Sums of squares for a spin-½ chain with XXZ, ZXX and YZY terms

Each site n ∈ ℤ has a spin ½, with Pauli matrices Xₙ, Yₙ, Zₙ, and

H = Σₙ [−XₙXₙ₊₁Zₙ₊₂ − ZₙXₙ₊₁Xₙ₊₂ + YₙZₙ₊₁Yₙ₊₂].

Bound the ground-state energy per site, e, by writing H as a constant plus squares.

Bounds are rounded outwards (lower ones down, upper ones up), but values after ≈ are rounded to the nearest. Gaps come from the printed numbers.

Term by term, e ≥ −3. Anticommuting terms do better, with a term shared among its translates where that helps: (−(1/3)X₁X₂Z₃ − (1/3)X₂X₃Z₄ − (1/3)X₃X₄Z₅)² = 1/3 and (−(1/3)Z₁X₂X₃ + Y₁Z₂Y₃ − (1/3)Z₂X₃X₄ − (1/3)Z₃X₄X₅)² = 4/3, so e ≥ −√(1/3) − √(4/3) ≥ −1.733.

A square A†A has a nonnegative mean, and a Pauli string's lies in [−1, 1]. Write ≃ for equality once summed over translates.
A = 5 − 3X₁X₂Z₃ + 3Y₁Z₂Y₃ − 3X₃X₄Z₅ has A†A = 52 − 30X₁X₂Z₃ + 30Y₁Z₂Y₃ − 30X₃X₄Z₅ ≃ 52 − 60X₁X₂Z₃ + 30Y₁Z₂Y₃.
B = 5 + 3Y₁Z₂Y₃ − 2Z₁X₂X₃ − 2Z₂X₃X₄ − 2Z₃X₄X₅ has B†B = 46 + 30Y₁Z₂Y₃ − 20Z₁X₂X₃ − 20Z₂X₃X₄ − 20Z₃X₄X₅ ≃ 46 + 30Y₁Z₂Y₃ − 60Z₁X₂X₃.
The summand of H is then ≃ (1/60) A†A + (1/60) B†B − 49/30, so e ≥ −49/30 ≈ −1.6333.

A better choice:
C = 5 + 3Y₁Z₂Y₃ − 2Z₁X₂X₃ − 2Z₂X₃X₄ − 2Z₃X₄X₅ has C†C = 46 + 30Y₁Z₂Y₃ − 20Z₁X₂X₃ − 20Z₂X₃X₄ − 20Z₃X₄X₅ ≃ 46 + 30Y₁Z₂Y₃ − 60Z₁X₂X₃.
D = 5 − 2X₁X₂Z₃ − 2X₂X₃Z₄ − 2X₃X₄Z₅ + 3Y₃Z₄Y₅ has D†D = 46 − 20X₁X₂Z₃ − 20X₂X₃Z₄ − 20X₃X₄Z₅ + 30Y₃Z₄Y₅ ≃ 46 − 60X₁X₂Z₃ + 30Y₁Z₂Y₃.
The summand of H is then ≃ (1/60) C†C + (1/60) D†D − 23/15, so e ≥ −23/15 ≈ −1.5333.

Matrix-product states of bond dimension χ give e ≤ −1.053 (χ = 2), −1.173 (χ = 4), −1.252 (χ = 8), −1.261 (χ = 16) and −1.274 (χ = 32). From its unrounded means, the best has ⟨C†C⟩ = 7.76 and ⟨D†D⟩ = 7.76. With their weights these contribute 0.129 + 0.129 = 0.258, which up to rounding is its excess over −23/15. The best product state found has −0.770, which puts the correlation energy at about 0.504. Gaps to −1.274 below are fractions of that.

A semidefinite program finds the best squares built from all strings, of limited length, in a window of sites, with leftover terms of H bounded by their size:

most factors | most sites spanned | window | strings | e ≥ | gap | time
1 | 1 | 4 | 13 | −3 | 342% | 0.01 s
1 | 1 | 12 | 37 | −3 | 342% | 0.01 s
2 | 2 | 4 | 40 | −2.122 | 168% | 0.01 s
2 | 2 | 10 | 112 | −1.863 | 117% | 0.07 s
2 | 3 | 6 | 100 | −1.570 | 59% | 0.07 s
3 | 3 | 4 | 112 | −1.733 | 91% | 0.06 s
3 | 3 | 6 | 208 | −1.449 | 35% | 0.4 s
2 | 3 | 10 | 184 | −1.553 | 55% | 0.4 s
3 | 3 | 8 | 304 | −1.424 | 30% | 3 s
3 | 4 | 6 | 397 | −1.435 | 32% | 2 s

So −1.424 ≤ e ≤ −1.274. The lower bound comes from the row (3, 3, 8), by a separate certificate that is not printed.

uncertified mean | best row's optimum | trial state
XₙXₙ₊₁Zₙ₊₂ | 0.423 | 0.294
ZₙXₙ₊₁Xₙ₊₂ | 0.423 | 0.294
YₙZₙ₊₁Yₙ₊₂ | −0.577 | −0.687